Exactly solvable pieces for the spin-3/2 Heisenberg model on a partly bond-decorated ruby lattice, J = (1, 2/3)

Spins 3/2 sit on the infinite ruby lattice with an extra site on each bond of one kind. Its 2D cell has twelve sites (A1 to A6, B1 to B6), and A6(0,1) is A6 shifted by (0,1) cells. Each cell's 18 bonds form two symmetry classes:
class 1, J₁ = 1: A1–B1, A1–B2, A2–B3, A2–B4, A3–B2, A3–B6, A4–B4, A4–B5, A5–B1, A5–B6, A6–B3, A6–B5 (making hexagons)
class 2, J₂ = 2/3: A1–A2, A1–A6(0,1), A2–A3(−1,0), A3–A4(0,1), A4–A5, A5–A6(1,0) (original bonds, making hexagons)
H = Σ J Sᵢ·Sⱼ counts each bond once, with ħ = 1. Bound the ground-state energy per site, e.

Decimal bounds are rounded outwards (lower ones down, upper ones up). Gaps and percentages come from the printed numbers.

Let cₖ be the mean of ⟨S·S⟩ over class k. The classes have 1 and 1/2 bonds per site, so e = c₁ + (1/3)c₂. An operator inequality on a small piece, averaged over its symmetry copies, constrains c₁ and c₂ in any state. Minimizing e under such constraints gives a lower bound. A piece's sites are numbered as listed, and a sum of spins shares its letter with its quantum number.

Single bonds allow −15/4 ≤ c₁, c₂ ≤ 9/4, so e ≥ −5, with the optimum c = (−15/4, −15/4).

Stars.
(a) On the two-arm star {A1, B1, B2}, K = S₂+S₃ and T = S₁+K give S₁·K = (1/2)T(T+1) − (1/2)K(K+1) − 15/8, with minimum −6 at (K, T) = (3, 3/2) (next −9/2 at (2, 1/2), then −7/2 at (3, 5/2)). Its two bonds of class 1 give 2c₁ ≥ −6, which the last optimum's −15/2 violates.
(b) On the three-arm star {A1, A2, B1, B2}, K = S₂+S₃+S₄ and T = S₁+K give S₁·K = (1/2)T(T+1) − (1/2)K(K+1) − 15/8, with minimum −33/4 at (K, T) = (9/2, 3) (next −27/4 at (7/2, 2), then −21/4 at (5/2, 1)). Its bonds 1–3, 1–4 (class 1) and 1–2 (class 2) give 2c₁ + c₂ ≥ −33/4, which the last optimum's −45/4 violates.
By (a) and (b), e = (1/6)(2c₁) + (1/3)(2c₁ + c₂) ≥ −1 − 11/4 = −15/4, now at c = (−3, −9/4).

Trial states give upper bounds.
Put A2, A4, A6, B1, B2 and B6 down and A1, A3, A5, B3, B4 and B5 up in every cell. Then 12 of 12 and 6 of 6 bonds are antiparallel, so c = (−9/4, −9/4) and e ≤ −3.
On each antiparallel bond, with i up and j down, now apply exp(−2iθ SˣᵢSʸⱼ), and write s = sin θ, u = cos θ. These gates commute, and a partner of spin S shortens a site's mean spin by u^(2S). Summing 2S over a site's partners gives m = 12 (A1, A2, A3, A4, A5, A6) and 6 (B1, B2, B3, B4, B5, B6). With g = uᵐ⁻¹, a gated bond's ⟨S·S⟩ is multiplied by gᵢgⱼ + s(gᵢ + gⱼ):
  c₁ = −(9/4)u¹⁶ − (9/4)su⁵ − (9/4)su¹¹
  c₂ = −(9/4)u²² − (9/2)su¹¹
At s = 0.11, c ≈ (−2.51276, −2.43094) and e ≤ −3.3230.

Each row keeps the pieces above it, except in the last column. Gaps run from the exact fractions above to the −3.3230 of the gated state, relative to its magnitude.
pieces added | inequalities kept for these pieces (the strongest for each left side) | e ≥ | gap | e ≥ from these and single bonds
single bonds | 4 | −5.0000 | 50% | −5.0000
stars | 5 | −3.7500 | 13% | −3.7500
Of the inequalities kept in all rows together, three aren't printed above, as no bound in the table needs them.

So −3.7500 ≤ e ≤ −3.3230. The gated state leaves slack 0.9745 in (a) and 0.7935 in (b). Multiplied by 1/6 and 1/3, that is 38% and 62% of the gap of 0.4270. With e ≤ −3.3230, the inequalities above force −3.000 ≤ c₁ ≤ −2.073; c₂ ≤ −0.969.